Exactly solvable pieces for the spin-1 Heisenberg model on the line graph of the ruby lattice, J = (1, 1/2, 1/2, 3/4)

Spins 1 sit on the infinite line graph of the ruby lattice (a site on each of its bonds, with two sites joined if those bonds meet). Its 2D cell has twelve sites (A1 to A6, B1 to B6), and B5(−1,0) is B5 shifted by (−1,0) cells. Each cell's 36 bonds form four symmetry classes:
class 1, J₁ = 1: A1–B1, A1–B2, A2–B5(−1,0), A2–B6, A3–B1, A3–B2, A4–B3, A4–B4(0,1), A5–B3(0,−1), A5–B4, A6–B5, A6–B6(1,0) (making squares)
class 2, J₂ = 1/2: A1–B3, A1–B6, A2–B1, A2–B3(−1,0), A3–B4, A3–B5, A4–B2, A4–B6(0,1), A5–B1, A5–B5(0,−1), A6–B2, A6–B4(1,0) (making dodecagons)
class 3, J₃ = 1/2: A1–A2, A1–A4, A2–A5(−1,1), A3–A5, A3–A6, A4–A6(−1,1) (making hexagons)
class 4, J₄ = 3/4: B1–B4, B1–B6, B2–B3, B2–B5, B3–B5, B4–B6 (making triangles)
H = Σ J Sᵢ·Sⱼ counts each bond once, with ħ = 1. Bound the ground-state energy per site, e.

Decimal bounds are rounded outwards (lower ones down, upper ones up). Gaps and percentages come from the printed numbers.

Let cₖ be the mean of ⟨S·S⟩ over class k. The classes have 1, 1, 1/2 and 1/2 bonds per site, so e = c₁ + (1/2)c₂ + (1/4)c₃ + (3/8)c₄. An operator inequality on a small piece, averaged over its symmetry copies, constrains c₁, c₂, c₃ and c₄ in any state. Minimizing e under such constraints gives a lower bound. A piece's sites are numbered as listed, and a sum of spins shares its letter with its quantum number.

Single bonds allow −2 ≤ c₁, c₂, c₃, c₄ ≤ 1, so e ≥ −17/4, with the optimum c = (−2, −2, −2, −2).

Stars.
(a) On the four-arm star {A1, A2, A4, B1, B2}, K = S₂+S₃+S₄+S₅ and T = S₁+K give S₁·K = (1/2)T(T+1) − (1/2)K(K+1) − 1, with minimum −5 at (K, T) = (4, 3) (next −4 at (3, 2), then −3 at (2, 1)). Its bonds 1–4, 1–5 (class 1) and 1–2, 1–3 (class 3) give 2c₁ + 2c₃ ≥ −5, which the last optimum's −8 violates.
(b) The four-arm star {A1, B1, B2, B3, B6} has the levels of (a). Its bonds 1–2, 1–3 (class 1) and 1–4, 1–5 (class 2) give 2c₁ + 2c₂ ≥ −5, which the last optimum's −8 violates.
(c) The four-arm star {B1, A1, A3, B4, B6} has the levels of (a). Its bonds 1–2, 1–3 (class 1) and 1–4, 1–5 (class 4) give 2c₁ + 2c₄ ≥ −5, which the last optimum's −8 violates.
(d) On the six-arm star {A1, A2, A4, B1, B2, B3, B6}, K = S₂+…+S₇ and T = S₁+K give S₁·K = (1/2)T(T+1) − (1/2)K(K+1) − 1, with minimum −7 at (K, T) = (6, 5) (next −6 at (5, 4), then −5 at (4, 3)). Its bonds 1–4, 1–5 (class 1), 1–6, 1–7 (class 2) and 1–2, 1–3 (class 3) give 2c₁ + 2c₂ + 2c₃ ≥ −7, which the last optimum's −12 violates.
By (a), (b), (c) and (d), e = (1/16)(2c₁ + 2c₃) + (3/16)(2c₁ + 2c₂) + (3/16)(2c₁ + 2c₄) + (1/16)(2c₁ + 2c₂ + 2c₃) ≥ −5/16 − 15/16 − 15/16 − 7/16 = −21/8, now at c = (−3/2, −1, −1, −1).

Simplices.
(e) On the tetrahedron {A1, A2, B1, B6}, T = S₁+S₂+S₃+S₄ gives S₁·S₂ + S₁·S₃ + S₁·S₄ + S₂·S₃ + S₂·S₄ + S₃·S₄ = (1/2)T(T+1) − 4, with minimum −4 at T = 0 (next −3 at 1, then −1 at 2). Its bonds 1–3, 2–4 (class 1), 1–4, 2–3 (class 2), 1–2 (class 3) and 3–4 (class 4) give 2c₁ + 2c₂ + c₃ + c₄ ≥ −4, which the last optimum's −7 violates.
The new optimum also rests on pieces of an earlier kind.
(f) On the two-arm star {A1, B1, B2}, K = S₂+S₃ and T = S₁+K give S₁·K = (1/2)T(T+1) − (1/2)K(K+1) − 1, with minimum −3 at (K, T) = (2, 1) (next −2 at (1, 0), then −1 at (1, 1) and (2, 2)). Its two bonds of class 1 give 2c₁ ≥ −3, which the last optimum's −3 just meets.
(g) On the three-arm star {B1, A1, A3, B4}, K = S₂+S₃+S₄ and T = S₁+K give S₁·K = (1/2)T(T+1) − (1/2)K(K+1) − 1, with minimum −4 at (K, T) = (3, 2) (next −3 at (2, 1), then −2 at (1, 0)). Its bonds 1–2, 1–3 (class 1) and 1–4 (class 4) give 2c₁ + c₄ ≥ −4, which the last optimum's −4 just meets.
By (f), (g) and (e), e = (1/8)(2c₁) + (1/8)(2c₁ + c₄) + (1/4)(2c₁ + 2c₂ + c₃ + c₄) ≥ −3/8 − 1/2 − 1 = −15/8, now at c = (−3/2, −1/2, 1, −1).

Complete multipartite pieces gain nothing, as c = (−3/2, −1/2, 1, −1) still satisfies all 6 inequalities kept for these pieces, which aren't listed here.

Pieces with weighted inner bonds.
(h) On the 5-site piece {B1, A1, A3, B4, B6}, K = S₄+S₅, L = S₂+S₃+K and T = S₁+L give 2S₁·L + S₄·S₅ = T(T+1) − L(L+1) + (1/2)K(K+1) − 4, with minimum −9 at (K, L, T) = (1, 3, 2) and (2, 4, 3) (next −8 at (0, 2, 1)). Its bonds 1–2, 1–3 (class 1) and 1–4, 1–5, 4–5 (class 4), counted with their weights, give 4c₁ + 5c₄ ≥ −9, which the last optimum's −11 violates.
(i) On the 5-site piece {A1, B2, A2, B1, B6}, K = S₃+S₄+S₅, L = S₂+K and T = S₁+L give 2S₁·L + S₃·S₄ + S₃·S₅ + S₄·S₅ = T(T+1) − L(L+1) + (1/2)K(K+1) − 5, with minimum −8 at (K, L, T) = (1, 2, 1) and (2, 3, 2) (next −7 at (0, 1, 0) and (3, 4, 3)). Its bonds 1–2, 1–4, 3–5 (class 1), 1–5, 3–4 (class 2), 1–3 (class 3) and 4–5 (class 4), counted with their weights, give 5c₁ + 3c₂ + 2c₃ + c₄ ≥ −8, which the last optimum's −8 just meets.
(j) The 5-site piece {B1, A3, A1, A2, B6} has the levels of (i). Its bonds 1–2, 1–3, 4–5 (class 1), 1–4, 3–5 (class 2), 3–4 (class 3) and 1–5 (class 4), counted with their weights, give 5c₁ + 3c₂ + c₃ + 2c₄ ≥ −8, which the last optimum's −10 violates.
By (f), (h), (i) and (j), e = (1/30)(2c₁) + (1/40)(4c₁ + 5c₄) + (1/12)(5c₁ + 3c₂ + 2c₃ + c₄) + (1/12)(5c₁ + 3c₂ + c₃ + 2c₄) ≥ −1/10 − 9/40 − 2/3 − 2/3 = −199/120, now at c = (−3/2, 13/30, −3/5, −3/5).

Trial states give upper bounds.
Point the spins in a plane, with A1 at 0°, A2 at 120°, A3 at 0°, A4 at 120°, A5 at 240°, A6 at 240°, B1 at 180°, B2 at 180°, B3 at 300°, B4 at 60°, B5 at 60°, B6 at 300°, and turn them by 120° and 240° per cell along the two axes. Then c₁ = cos 180°, c₂ = cos 60°, c₃ = cos 120° and c₄ = cos 120°, so e ≤ −17/16 = −1.0625.
Or isolate the squares {A1, A3, B1, B2}, {A2, A6(−1,0), B6, B5(−1,0)} and {A4, A5(0,1), B3, B4(0,1)}, repeated in every cell. Rotation-averaged ground states make all other bonds vanish. On {A1, A3, B1, B2}, K = S₁+S₂, L = S₃+S₄ and T = K+L give K·L = (1/2)T(T+1) − (1/2)L(L+1) − (1/2)K(K+1), with minimum −6 at (K, L, T) = (2, 2, 0). So e ≤ (−3 × 6)/12 = −3/2 = −1.5.

Each row keeps the pieces above it, except in the last column. Gaps run from the exact fractions above to the −3/2 of the product of pieces, relative to its magnitude.
pieces added | inequalities kept for these pieces (the strongest for each left side) | e ≥ | gap | e ≥ from these and single bonds
single bonds | 8 | −4.2500 | 183% | −4.2500
stars | 27 | −2.6250 | 75% | −2.6250
simplices | 4 | −1.8750 | 25% | −2.1250
complete multipartite pieces | 6 | −1.8750 | 25% | −3.1250
pieces with weighted inner bonds | 289 | −1.6584 | 11% | −1.6685
The last column also rests on:
  3c₄ ≥ −3, from equal weights on the triangle {B1, B4, B6}
  4c₁ ≥ −6, from equal weights on the square {A1, A3, B1, B2} (opposite corners first)
  2c₂ + c₃ + c₄ ≥ −6, from equal weights on the square {A1, B1, A2, B6} (opposite corners first)
  2c₁ + 2c₂ + 2c₄ ≥ −8, from equal weights on the complete bipartite graph of 2 + 3 sites {B1, B4, A3, A5, B6}
  4c₁ + c₂ + 2c₄ ≥ −7, from weights 2 (1–2, 1–3, 1–4) and 1 (3–4) on the tailed triangle {B1, A1, A3, B4}
  for simplices, e = (1/2)c₁ + (1/24)(3c₄) + (1/4)(2c₁ + 2c₂ + c₃ + c₄) ≥ −1 − 1/8 − 1 = −17/8
  for complete multipartite pieces, e = (1/8)c₃ + (3/16)(4c₁) + (1/8)(2c₂ + c₃ + c₄) + (1/8)(2c₁ + 2c₂ + 2c₄) ≥ −1/4 − 9/8 − 3/4 − 1 = −25/8
  for pieces with weighted inner bonds, e = (1/23)(4c₁ + c₂ + 2c₄) + (3/184)(4c₁ + 5c₄) + (9/92)(5c₁ + 3c₂ + 2c₃ + c₄) + (5/92)(5c₁ + 3c₂ + c₃ + 2c₄) ≥ −7/23 − 27/184 − 18/23 − 10/23 = −307/184
Of the inequalities kept in all rows together, 311 aren't printed above, as no bound in the table needs them.

So −1.6584 ≤ e ≤ −1.5000. The product of pieces, with c = (−3/2, 0, 0, 0), leaves slack 0 in (f), 3 in (h), 1/2 in (i) and 1/2 in (j). Multiplied by 1/30, 1/40, 1/12 and 1/12, that is 0%, 47.4%, 26.3% and 26.3% of the gap of 19/120. With e ≤ −3/2, single bonds and the lettered inequalities force −1.500 ≤ c₁ ≤ −0.687; −1.000 ≤ c₂ ≤ 0.950; c₃ ≥ −1.813; −1.250 ≤ c₄ ≤ 0.667.

Varying J₃ alone also uses:
  3c₄ ≥ −3, as above
  4c₁ + c₂ + 2c₄ ≥ −7, as above
  3c₁ + c₂ + c₄ ≥ −5, from weights 1 (1–2, 1–3, 1–4, 1–5, 4–5) on the 5-site piece {B1, A1, A3, A2, B6}
  4c₁ + 2c₂ + 4c₃ ≥ −8, from weights 2 (1–2, 1–3, 1–4, 1–5) and 1 (2–3, 4–5) on the bow tie {A1, A2, B1, A4, B2}
  4c₁ + 4c₂ + 2c₃ + 7c₄ ≥ −11, from weights 3 (1–2) and 2 (1–3, 1–4, 1–5, 2–3, 2–4, 2–5, 4–5) on the 5-site piece {B1, B4, B6, A3, A5}
  6c₁ + 6c₂ + 4c₃ + 2c₄ ≥ −10, from weights 2 (1–2, 1–3, 1–4, 1–5, 1–6, 1–7) and 1 (2–3, 2–4, 3–4, 5–6, 5–7, 6–7) on the 7-site piece {A1, A2, B1, B6, A4, B2, B3}
The bound is then a broken line:
J₃ | optimal c | e ≥
0 to 1/4 | (−3/2, −1/2, 1, 0) | −7/4 + (1/2)J₃
1/4 to 5/16 | (−3/2, 0, 1/2, −1/2) | −27/16 + (1/4)J₃
5/16 to 1/3 | (−3/2, 1/5, 1/10, −3/5) | −13/8 + (1/20)J₃
1/3 to 2/3 | (−3/2, 13/30, −3/5, −3/5) | −181/120 − (3/10)J₃
2/3 to 26/19 | (−3/2, 11/20, −31/40, −3/5) | −29/20 − (31/80)J₃
26/19 to 13/8 | (−44/39, 20/39, −44/39, −35/39) | −29/24 − (22/39)J₃
13/8 to 2 | (−1, 2/3, −4/3, −1) | −25/24 − (2/3)J₃